Contact forces on a line: energy bounds for AAABBB with masses 3 : 4

Particles on a continuous line, at zero total momentum, have H = Σpᵢ²/2mᵢ − Σgᵢⱼ δ(xᵢ − xⱼ), with ħ = 1, masses m_A = 3 and m_B = 4, and couplings g_AA = 0, g_AB = 2 and g_BB = 1. Like particles are bosons. Bound the bottom E of the spectrum of AAABBB, and test its stability.

Bounds given as decimals are rounded outwards (lower ones down, upper ones up), and decimal values of ε down. Percentages come from the printed numbers.

Pairs. If the kinetic energy is shared out as Σaᵢⱼpᵢⱼ², with pᵢⱼ conjugate to xᵢ − xⱼ, each attractive pair contributes at least −g²/4a. With μ the reduced mass, the naive a = 1/(10μ) drops the pairs' overall motion, and Hall and Post's a = (mᵢ + mⱼ)/(2μΣm) does not. Their optimized version also mixes spectators' momenta into each pᵢⱼ (particles are numbered alphabetically). Percentages are gaps to the best upper bound, relative to its size.
The attractive pairs AB and BB get a = (7/120, 1/20) and E ≥ 9 × (−120/7) + 3 × (−5) = −1185/7 (169%), or a = (7/72, 2/21) and E ≥ 9 × (−72/7) + 3 × (−21/8) = −5625/56 (60%). With p₁₄ = (p₁ − p₄)/2 − (7/50)(p₂ + p₃) − (19/300)(p₅ + p₆) and p₄₅ = (p₄ − p₅)/2, the shares can be a = (0.13562, 0.063223), rounded down, and E ≥ −78.23 (24%).

Orderings. Cut space into the orderings of the particles, and split each contact's g into shares y and y′ for the two orderings that meet there. In one ordering, give the particles numbers u that step up by y from left to right. Completing the squares |∂ᵢΨ + 2mᵢuᵢΨ|², with Σmu shifted to 0, absorbs those shares and leaves the energy ε = −2[Σmu² − (Σmu)²/Σm], so E ≥ min ε. One choice is y = g/2. Another is Barta's, 2mᵢuᵢ = −∂ᵢ ln ψ for ψ = exp(−Σκᵢⱼ|xᵢ − xⱼ|) with κ = μg, and then ε is ψ's local energy. Mirror images are counted together.
Here κ = 0 (AA), 24/7 (AB) and 2 (BB).
ordering | ε for y = g/2 | 2mu from ψ | its ε
AAABBB | −190/7 | −72/7, −72/7, −72/7, 44/7, 72/7, 100/7 | −676/7
AABABB | −550/7 | −72/7, −72/7, −4/7, −24/7, 72/7, 100/7 | −76
AABBAB | −67 | −72/7, −72/7, −4/7, 24/7, 24/7, 100/7 | −3148/49
AABBBA | −298/7 | −72/7, −72/7, −4/7, 24/7, 52/7, 72/7 | −3004/49
ABAABB | −58 | −72/7, −52/7, −24/7, −24/7, 72/7, 100/7 | −3292/49
ABABAB | −856/7 | −72/7, −52/7, −24/7, 24/7, 24/7, 100/7 | −388/7
ABABBA | −631/7 | −72/7, −52/7, −24/7, 24/7, 52/7, 72/7 | −2572/49
ABBAAB | −379/7 | −72/7, −52/7, −24/7, 24/7, 24/7, 100/7 | −388/7
BAAABB | −214/7 | −100/7, −24/7, −24/7, −24/7, 72/7, 100/7 | −3436/49
BAABAB | −568/7 | −100/7, −24/7, −24/7, 24/7, 24/7, 100/7 | −2860/49
Halving is limited by ABABAB, where u = (0, 1, 2, 3, 4, 5) and E ≥ −2[200 − 54²/21] = −856/7 (94%). Barta's choice is limited by AAABBB, and gives E ≥ −676/7 (53%).

Best shares. Maximizing min ε, with y + y′ ≥ g at each contact, is a convex problem, whose solution is rounded here. The last column compares its multipliers with the orderings' probabilities in the best one-term trial state, each rounded so that they add up to 1.
ordering | y | ε | probability
AAABBB | 0, 0, 1.9, 0.5, 0.5 | −63.25 | 0.080 / 0.066
AABABB | 0, 1.25, 0.1, 1.37, 0.5 | −63.05 | 0.093 / 0.084
AABBAB | 0, 1.39, 0.5, 0.63, 0.9 | −63.27 | 0.108 / 0.106
AABBBA | 0, 1.52, 0.5, 0.5, 1.1 | −63.23 | 0.132 / 0.135
ABAABB | 0.68, 0.75, 0, 1.52, 0.5 | −63.41 | 0.092 / 0.088
ABABAB | 0.77, 0.61, 0.82, 0.48, 1.01 | −63.39 | 0.107 / 0.111
ABABBA | 0.87, 0.48, 1, 0.5, 0.99 | −63.39 | 0.135 / 0.142
ABBAAB | 0.9, 0.5, 1.18, 0, 1.13 | −63.41 | 0.105 / 0.111
BAAABB | 1.32, 0, 0, 1.65, 0.5 | −63.33 | 0.067 / 0.069
BAABAB | 1.23, 0, 1, 0.35, 1.1 | −63.14 | 0.081 / 0.088
So E ≥ −63.41, and with six decimals in y, E ≥ −63.29 (0.59%, 0.1 s).

Upper bounds. The state exp(−Σ c × gap between neighbours) is continuous if each rate c depends only on the two groups that the gap separates, and an ordering then has weight Π1/c, as does its mirror image.
Barta's ψ has c = 72/7 (A|AABBB), 100/7 (B|AAABB), 144/7 (AA|ABBB), 124/7 (AB|AABB), 172/7 (BB|AAAB), 216/7 (AAA|BBB) and 148/7 (AAB|ABB), and the weighted mean of its ε gives E ≤ −62.41. Rates (11, 14, 20, 19, 24, 28, 22) give −62.70, and a sum of six such terms gives −62.92 (9.6 s).

Result. The same method bounds the fragments, whose energies are the break-up thresholds. For the whole cluster, −63.29 ≤ E ≤ −62.92. The thresholds obey E(AABBB) ≥ −41.33, E(AAABB) ≥ −32.37, E(AABB) + E(AB) ≥ −24.26 and E(ABBB) + E(AA) ≥ −21.26, and the rest are no lower than the last, so AAABBB is stable by at least 21.